The magnetization curve of the spin-½ Heisenberg chain of linked tetrahedra

Each cell n ∈ ℤ has spins aₙ, bₙ, cₙ and dₙ of length ½ (ħ = 1), and

H = H₀ − h Sᶻ_total, with H₀ = Σₙ [aₙ·bₙ + aₙ·cₙ + aₙ·dₙ + bₙ·cₙ + bₙ·dₙ + cₙ·dₙ + dₙ·aₙ₊₁].

Bound M, the ground state's Sᶻ per cell, for h ≥ 0.

Bounds on energies, M and h are rounded outwards (lower ones down, upper ones up). Widths come from the printed bounds.

Let e(h) be the ground-state energy per cell. At h = 2, the translates of

K = a₂·b₂ + a₂·c₂ + a₂·d₂ + b₂·c₂ + b₂·d₂ + c₂·d₂ + 0.5 d₁·a₂ + 0.5 d₂·a₃ − 1.75 aᶻ₂ − 0.25 aᶻ₃ − 2 bᶻ₂ − 2 cᶻ₂ − 0.25 dᶻ₁ − 1.75 dᶻ₂

add up to H. The lowest sectors of K begin at −2.383 for total Sᶻ = 0 (20 states), −2.9054 for 1 (15), −2.854 for 2 (6) and −2.25 for 3 (1). So e(2) ≥ −2.906.

Below, L ≤ e comes in the same way from clusters of up to ten spins, with the best added operator that cancels between translates. These are separate certificates, which are not printed, and L(2) = −2.852 improves on the bound from K. A matrix-product state with ⟨H₀⟩ ≤ ε and magnetization m (both rounded safely) gives e ≤ U = ε − hm, rounded up. Reversing all spins shows that M ≥ 0 for h > 0. A ground state at h is a trial state at h′, so (h′ − h)M ≤ U(h) − L(h′), and the best h′ on each side gives the last column. A cluster certificate proves M = 2 for h > 3.001.

h | ε | m | U | L | proved M
0 | −1.6361 | 0 | −1.6361 | −1.685 | within ±0.14
0.25 | −1.6288 | 0.0575 | −1.6431 | −1.685 | 0 to 0.24
0.5 | −1.5674 | 0.2163 | −1.6755 | −1.703 | 0 to 0.37
0.75 | −1.3801 | 0.5 | −1.7551 | −1.767 | 0.20 to 0.56
1 | −1.2197 | 0.6666 | −1.8863 | −1.893 | 0.47 to 0.83
1.25 | −0.9551 | 0.8964 | −2.0756 | −2.092 | 0.73 to 1.03
1.5 | −0.8233 | 1 | −2.3233 | −2.338 | 0.92 to 1.06
1.75 | −0.8233 | 1 | −2.5733 | −2.589 | 0.96 to 1.12
2 | −0.5694 | 1.1322 | −2.8338 | −2.852 | 0.99 to 1.29
2.25 | −0.3025 | 1.2579 | −3.1327 | −3.156 | 1.12 to 1.42
2.5 | 0.0032 | 1.3865 | −3.463 | −3.486 | 1.22 to 1.52
2.75 | 0.4235 | 1.5462 | −3.8285 | −3.841 | 1.37 to 1.69
3 | 1.75001 | 2 | −4.24999 | −4.25001 | 1.63 to 2
3.25 | 1.75 | 2 | −4.75 | −4.75 | 2

The trial states stay at m ≈ 1 (1/2 of saturation) from h = 1.5 to 1.75, but with U − L up to 0.0157 there, M is held only loosely. The trial state at h = 1.5 has, averaged over n, ⟨aᶻₙ⟩ = 0.058, ⟨bᶻₙ⟩ = 0.442, ⟨cᶻₙ⟩ = 0.442, ⟨dᶻₙ⟩ = 0.058, ⟨aₙ·bₙ⟩ = −0.093, ⟨aₙ·cₙ⟩ = −0.093, ⟨aₙ·dₙ⟩ = −0.136, ⟨bₙ·cₙ⟩ = 0.250, ⟨bₙ·dₙ⟩ = −0.093, ⟨cₙ·dₙ⟩ = −0.093 and ⟨dₙ·aₙ₊₁⟩ = −0.564.

At h = 1.75, the rows 1.25 and 2 give (−2.092 + 2.5733)/0.5 ≤ M ≤ (−2.5733 + 2.852)/0.25. That interval depends on the cluster (a run of sites in the order a₁, b₁, c₁, d₁, a₂, …) as follows. The row d₁…a₃ beats the −2.906 of K on the same cluster, because K has only simple weights and no other added operator.

best of up to three clusters of each length, by the sum of both L | L(1.25) | L(2) | M(1.75) | width, as a part of saturation | time
a₁…a₂ | −2.283 | −2.975 | 0.58 to 1.61 | 52% | 0.07 s
d₁…a₃ | −2.183 | −2.892 | 0.78 to 1.28 | 25% | 0.1 s
c₁…a₃ | −2.165 | −2.884 | 0.81 to 1.25 | 22% | 0.2 s
b₁…a₃ | −2.124 | −2.875 | 0.89 to 1.21 | 16% | 0.3 s
a₁…a₃ | −2.094 | −2.864 | 0.95 to 1.17 | 11% | 1 s
first table (up to 10 spins) | −2.092 | −2.852 | 0.96 to 1.12 | 8.0% | 6 s

The rounded table can't prove an exactly flat plateau, but it limits how wide one can be. A state of magnetization M has ⟨H₀⟩ ≥ L + hM for every row of the first table. To be a ground state it must lie at or below every trial energy, which is possible only between the fields listed here for chosen values of M.

M | ⟨H₀⟩ ≥ | lowest h | highest h
0 | −1.685 | 0 | (−1.5674 + 1.685)/0.2163 ≤ 0.55
1 | −0.838 | (−0.838 + 1.2197)/(1 − 0.6666) ≥ 1.14 | (−0.5694 + 0.838)/(1.1322 − 1) ≤ 2.04